Order of two Bloch levels at A in a tetragonal lattice with space group P4/nmm

A particle in the infinite continuum has H = −∇² + V, with

V = −0.3 C₁ − 0.2 C₂ + 0.4 C₃
C₁ = cos z
C₂ = sin x sin z + sin y sin z
C₃ = sin x sin y

The coordinates are the phases bᵢ·r of the cell's reciprocal basis, so ∇² = ∂x² + ∂y² + 0.75∂z², with energies in units of ħ²b₁²/2m. Reciprocal vectors G = (h, j, l) have integer entries, and |G|² = h² + j² + 0.75l².

At Bloch vector k = (1/2, 1/2, 1/2), sector A is even under (x, y, z) → (y + π, x + π, −z), and odd under (−x + π, y, z). Sector B is odd under (−y + π, −x + π, z), (x + π, y + π, −z) and (−x + π, −y + π, z). Bound their lowest levels, E_A and E_B, and Δ = E_B − E_A.

Bounds are rounded outwards (lower ones down, upper ones up). Percentages, and bounds on Δ for this V, come from the printed numbers.

Term by term V ≥ −(0.3×1 + 0.2×2 + 0.4×1) = −1.1, and subdividing the cell proves V ≥ v = −0.701.

Sector A has symmetrized waves of kinetic energy 0.6875, 2.1875, 2.6875, …, of which ten are needed.

function | kinetic energy t | mean square
f₁ = cos(x/2 + y/2) sin(z/2) − sin(x/2 − y/2) sin(z/2) | 0.6875 | 1/2
f₂ = cos(x/2 + y/2) sin(3z/2) − sin(x/2 − y/2) sin(3z/2) | 2.1875 | 1/2
f₃ = [sin(3x/2 + y/2) + cos(3x/2 − y/2) − sin(x/2 + 3y/2) + cos(x/2 − 3y/2)] sin(z/2) | 2.6875 | 1
f₄ = [sin(3x/2 + y/2) + cos(3x/2 − y/2) + sin(x/2 + 3y/2) − cos(x/2 − 3y/2)] cos(z/2) | 2.6875 | 1
f₅ = [sin(3x/2 + y/2) + cos(3x/2 − y/2) − sin(x/2 + 3y/2) + cos(x/2 − 3y/2)] sin(3z/2) | 4.1875 | 1
f₆ = [sin(3x/2 + y/2) + cos(3x/2 − y/2) + sin(x/2 + 3y/2) − cos(x/2 − 3y/2)] cos(3z/2) | 4.1875 | 1
f₇ = cos(3x/2 + 3y/2) sin(z/2) + sin(3x/2 − 3y/2) sin(z/2) | 4.6875 | 1/2
f₈ = cos(x/2 + y/2) sin(5z/2) − sin(x/2 − y/2) sin(5z/2) | 5.1875 | 1/2
f₉ = cos(3x/2 + 3y/2) sin(3z/2) + sin(3x/2 − 3y/2) sin(3z/2) | 6.1875 | 1/2
f₁₀ = [sin(3x/2 + y/2) + cos(3x/2 − y/2) + sin(x/2 + 3y/2) − cos(x/2 − 3y/2)] cos(5z/2) | 7.1875 | 1

C₁f₁ = −(1/2) f₁ + (1/2) f₂
C₂f₁ = (1/4) f₄ − (1/4) f₆
C₃f₁ = −(1/4) f₁ + (1/4) f₃ − (1/4) f₇
Vf₁ = 0.05 f₁ − 0.15 f₂ + 0.1 f₃ − 0.05 f₄ + 0.05 f₆ − 0.1 f₇
C₁f₂ = (1/2) f₁ + (1/2) f₈
C₂f₂ = (1/4) f₄ − (1/4) f₁₀
C₃f₂ = −(1/4) f₂ + (1/4) f₅ − (1/4) f₉
Vf₂ = −0.15 f₁ − 0.1 f₂ − 0.05 f₄ + 0.1 f₅ − 0.15 f₈ − 0.1 f₉ + 0.05 f₁₀

So f₁ has energy θ = 0.6875 + 0.05 = 0.7375, and squared couplings (after normalization) w₂ = 0.15² = 0.0225, w₃ = 0.1²×2 = 0.02, w₄ = 0.05²×2 = 0.005, w₆ = 0.05²×2 = 0.005 and w₇ = 0.1² = 0.01. Orthogonal to f₁ and f₂, H ≥ t + v ≥ 2.6875 − 0.701 = 1.9865. So E = 0.696 is a lower bound if the Schur complement of H − E on f₁ and f₂ is nonnegative. Each other function lowers that by at most the product of its couplings over t + v − E, which leaves 1/2 × [[a, b], [b, c]], with
a = 0.0415 − 0.025/1.2905 − 0.005/2.7905 − 0.01/3.2905 ≥ 0.01729
c = 1.3915 − 0.005/1.2905 − 0.02/2.7905 − 0.0225/3.7905 − 0.01/4.7905 − 0.005/5.7905 ≥ 1.37157
|b| = |−0.15 − 0.005/1.2905| ≤ 0.15388
As a > 0 and ac ≥ b², E_A ≥ 0.696. From above, f₁ + u f₂ has energy (0.7375 − 0.3 u + 2.0875 u²)/(1 + u²), and u = 0.11 gives E_A ≤ 0.7211.

Sector B starts at t = 0.6875, 2.1875, 2.6875, …, of which ten are needed.

function | t | mean square
g₁ = cos(x/2 + y/2) cos(z/2) | 0.6875 | 1/4
g₂ = cos(x/2 + y/2) cos(3z/2) | 2.1875 | 1/4
g₃ = sin(3x/2 + y/2) sin(z/2) + sin(x/2 + 3y/2) sin(z/2) | 2.6875 | 1/2
g₄ = cos(3x/2 − y/2) cos(z/2) + cos(x/2 − 3y/2) cos(z/2) | 2.6875 | 1/2
g₅ = sin(3x/2 + y/2) sin(3z/2) + sin(x/2 + 3y/2) sin(3z/2) | 4.1875 | 1/2
g₆ = cos(3x/2 − y/2) cos(3z/2) + cos(x/2 − 3y/2) cos(3z/2) | 4.1875 | 1/2
g₇ = cos(3x/2 + 3y/2) cos(z/2) | 4.6875 | 1/4
g₈ = cos(x/2 + y/2) cos(5z/2) | 5.1875 | 1/4
g₉ = cos(3x/2 + 3y/2) cos(3z/2) | 6.1875 | 1/4
g₁₀ = sin(3x/2 + y/2) sin(5z/2) + sin(x/2 + 3y/2) sin(5z/2) | 7.1875 | 1/2

C₁g₁ = (1/2) g₁ + (1/2) g₂
C₂g₁ = (1/4) g₃ + (1/4) g₅
C₃g₁ = −(1/4) g₁ + (1/4) g₄ − (1/4) g₇
Vg₁ = −0.25 g₁ − 0.15 g₂ − 0.05 g₃ + 0.1 g₄ − 0.05 g₅ − 0.1 g₇
C₁g₂ = (1/2) g₁ + (1/2) g₈
C₂g₂ = −(1/4) g₃ + (1/4) g₁₀
C₃g₂ = −(1/4) g₂ + (1/4) g₆ − (1/4) g₉
Vg₂ = −0.15 g₁ − 0.1 g₂ + 0.05 g₃ + 0.1 g₆ − 0.15 g₈ − 0.1 g₉ − 0.05 g₁₀

Here θ = 0.6875 − 0.25 = 0.4375, and w₂ = 0.15² = 0.0225, w₃ = 0.05²×2 = 0.005, w₄ = 0.1²×2 = 0.02, w₅ = 0.05²×2 = 0.005 and w₇ = 0.1² = 0.01. Keeping g₁ and g₂, with E = 0.4043 below 2.6875 − 0.701:
a = 0.0332 − 0.025/1.5822 − 0.005/3.0822 − 0.01/3.5822 ≥ 0.01298
c = 1.6832 − 0.005/1.5822 − 0.02/3.0822 − 0.0225/4.0822 − 0.01/5.0822 − 0.005/6.0822 ≥ 1.66524
|b| = |−0.15 + 0.005/1.5822| ≤ 0.14684
As a > 0 and ac ≥ b², E_B ≥ 0.4043. From above, g₁ + u g₂ has energy (0.4375 − 0.3 u + 2.0875 u²)/(1 + u²), and u = 0.09 gives E_B ≤ 0.4240.

So far −0.3168 ≤ Δ ≤ −0.272, which already puts B lower. Now let P project on a sector's n functions of least kinetic energy, listed above or not. Ritz's upper bound ignores the rest. Schur's lower bound keeps the couplings to them, but lowers V to −0.701 among them. Aronszajn's lowers W = V + 0.701 ≥ 0 to WP(PWP)⁻¹PW, and also bounds the second level, which Temple's inequality needs.

sector | n | Ritz (upper) | Schur | Aronszajn | Temple | (upper − best lower)/splitting | time
A | 1 | 0.738 | 0.685 | 0.688 | 0.659 | 17% | 5 ms
A | 4 | 0.7085 | 0.7038 | 0.7039 | 0.6980 | 1.6% | 4 ms
A | 9 | 0.704927 | 0.704850 | 0.704851 | 0.704599 | 0.026% | 4 ms
A | 21 | 0.70486050 | 0.70485989 | 0.70485989 | 0.70485564 | 0.00021% | 4 ms
B | 1 | 0.438 | 0.396 | 0.400 | 0.381 | 13% | 3 ms
B | 4 | 0.4128 | 0.4081 | 0.4082 | 0.4033 | 1.6% | 4 ms
B | 9 | 0.408967 | 0.408907 | 0.408908 | 0.408744 | 0.020% | 4 ms
B | 21 | 0.40891382 | 0.40891321 | 0.40891321 | 0.40890971 | 0.00021% | 5 ms

Hence −0.29594729 ≤ Δ ≤ −0.29594607, and B is lower. Among all the levels at this k (uncertified), E_A is shared by bands 5 and 6 and E_B is shared by bands 1 and 2.

First-order perturbation theory gives Δ = −0.3. Second order gives 0.7375 − 0.0225/1.5 − 0.025/2 − 0.005/3.5 − 0.01/4 ≈ 0.70607 for A, which is provably too high, by about 0.41% of |Δ|. For B it gives 0.4375 − 0.0225/1.5 − 0.025/2 − 0.005/3.5 − 0.01/4 ≈ 0.40607, which is provably too low, by about 0.96% of |Δ|.

By Hellmann–Feynman, ⟨C⟩ is a level's slope in that term's amplitude. The means in the converged states are uncertified, and the last column is proved.

term | mean in f₁ | in state A | in g₁ | in state B | Δ without the term
C₁ | −1/2 | −0.38 | 1/2 | 0.58 | [−0.000001, 0.000001]
C₂ | 0 | 0.04 | 0 | 0.03 | [−0.298, −0.297]
C₃ | −1/4 | −0.31 | −1/4 | −0.31 | [−0.296, −0.295]